A one-dimensional cluster A₂BC with contact forces

The real line holds two bosons A of mass 5, one particle B of mass 3 and one particle C of mass 1. H = Σpᵢ²/2mᵢ + Σgᵢⱼδ(xᵢ − xⱼ) over six pairs (ħ = 1), where g(AA) = 2, g(AB) = −2, g(AC) = −2 and g(BC) = −1. Is A₂BC stable, and where is the bottom E of its spectrum?

Decimal bounds, including those on the margin of stability, are rounded outwards (lower ones down, upper ones up). Percentages come from the printed bounds.

A pair of reduced mass μ has the cusp exp(−κ|x|), with κ = −μg: κ(AA) = −2 × 5/2 = −5, κ(AB) = 2 × 15/8 = 15/4, κ(AC) = 2 × 5/6 = 5/3 and κ(BC) = 1 × 3/4 = 3/4. So AB is bound at −½ × 15/4 × 2 = −15/4, AC is bound at −½ × 5/3 × 2 = −5/3 and BC is bound at −½ × 3/4 × 1 = −3/8.

Hall–Post: the internal kinetic energy is the sum of the pairs' relative ones with weights (mᵢ + mⱼ)/14, and each weight divides that pair's energy. Dropping the AA repulsion leaves E ≥ −2 × (15/4)/(4/7) − 2 × (5/3)/(3/7) − (3/8)/(2/7) = −3199/144 ≥ −22.2153.

Barta: E is at least the least Hψ/ψ of any positive ψ. The product ψ of the six cusps cancels every δ, and decays in each gap at the rate a = Σκ of the pairs spanning it. With vᵢ = −∂ᵢ ln ψ/mᵢ, the six orderings up to reflection have
ordering | a | v | Hψ/ψ = −Σ½mv² | probability
AABC | 5/12, 65/6, 49/12 | −1/12, −25/12, 9/4, 49/12 | −5/288 − 3125/288 − 243/32 − 2401/288 = −3859/144 | 0.0094
AACB | 5/12, 65/6, 33/4 | −1/12, −25/12, 31/12, 11/4 | −5/288 − 3125/288 − 961/288 − 363/32 = −3679/144 | 0.0046
ABAC | 5/12, 7/6, 49/12 | −1/12, −1/4, −7/12, 49/12 | −5/288 − 3/32 − 245/288 − 2401/288 = −1339/144 | 0.0869
ABCA | 5/12, 7/6, 5/12 | −1/12, −1/4, 3/4, 1/12 | −5/288 − 3/32 − 9/32 − 5/288 = −59/144 | 0.8517
ACAB | 5/12, 7/6, 33/4 | −1/12, −3/4, −17/12, 11/4 | −5/288 − 9/32 − 1445/288 − 363/32 = −2399/144 | 0.0430
BAAC | 33/4, 7/6, 49/12 | −11/4, 17/12, −7/12, 49/12 | −363/32 − 1445/288 − 245/288 − 2401/288 = −3679/144 | 0.0044
The least value, in AABC, proves E ≥ −3859/144 ≥ −26.7987. The probabilities go as 1/Πa, and averaging with their unrounded values gives E ≤ −2.3550.

The v need not be a gradient. Squaring ∂ᵢ + mᵢvᵢ proves E ≥ −max Σ½mv² whenever the separation speeds of two neighbours, before and after their exchange, add up to at least −2g: −4 for AA, 4 for AB, 4 for AC and 2 for BC. The optimum rounds to this, with v reversed and negated in mirror images.
ordering | v | Σ½mv²
AABC | 0, −1.5, 1.47, 3.09 | 13.6404
AACB | 0, −1.55, 1.66, 2.04 | 13.62645
ABAC | −1.32, −0.31, 0.72, 3.94 | 13.55795
ABCA | −1.66, −0.18, 0.82, 1.6 | 13.6738
ACAB | −1.27, −0.83, −0.04, 2.48 | 13.6063
BAAC | −1.87, 1.12, −0.59, 2.97 | 13.66205
In BAAC, for instance, BA has 2.99 + 1.01 = 4 with ABAC, AA has 2 × (−1.71) = −3.42 and AC has 3.56 + 0.44 = 4 with BACA. Hence E ≥ −13.6738.

For an upper bound, let the rate in a gap depend freely on the two groups that it separates: a = 4.2 for A–ABC, 7.3 for B–A₂C, 3.6 for C–A₂B, 9.7 for A₂–BC and 4.7 for AB–AC.
ordering | probability | v | Σ½mv² | contacts Σga
AABC | 0.1328 | −0.84, −1.1, 61/30, 3.6 | 17.47 | 8.4 − 19.4 − 3.6 = −14.6
AACB | 0.0655 | −0.84, −1.1, 2.4, 73/30 | 16.55 | 8.4 − 19.4 − 7.3 = −18.3
ABAC | 0.2740 | −0.84, −1/6, 0.22, 3.6 | 8.407 | −8.4 − 9.4 − 7.2 = −25
ABCA | 0.2349 | −0.84, −1/6, 0.5, 0.84 | 3.695 | −8.4 − 4.7 − 8.4 = −21.5
ACAB | 0.1351 | −0.84, −0.5, −0.52, 73/30 | 11.45 | −8.4 − 9.4 − 14.6 = −32.4
BAAC | 0.1577 | −73/30, 0.52, 0.22, 3.6 | 16.16 | −14.6 + 9.4 − 7.2 = −12.4
The unrounded entries give E ≤ −10.7019, and sums of 3, 8 and 24 such functions, with identical particles told apart and then symmetrized, give −10.8312, −11.3774 and −11.4440 (1.3 s).

Against E ≤ −11.4440, relative gaps are 94% for Hall–Post, 134% for Barta and 19% for the unrounded v, whose bound is −13.6264 (10 ms). Dropping the AA repulsion lowers that to −15.878. Uncertified, the optimum's multipliers (and the trial state) give probability 0.211 (0.265) to ABAC, 0.104 (0.183) to ABCA and 0.249 (0.166) to BAAC, the trial state's three likeliest orderings, while ⟨δ⟩ is under 0.01 (1.21) for AA, 3.85 (3.53) for AB, 2.41 (2.24) for AC and 2.23 (2.13) for BC.

The same bound on the fragments gives thresholds of at least −7.3046 for C + A₂B, at least −6.9609 for A + ABC, −65/12 for AB + AC, at least −4.0145 for B + A₂C and −3/8 for A₂ + BC. So A₂BC is stable, by at least 4.1394, or about 36% of |E|.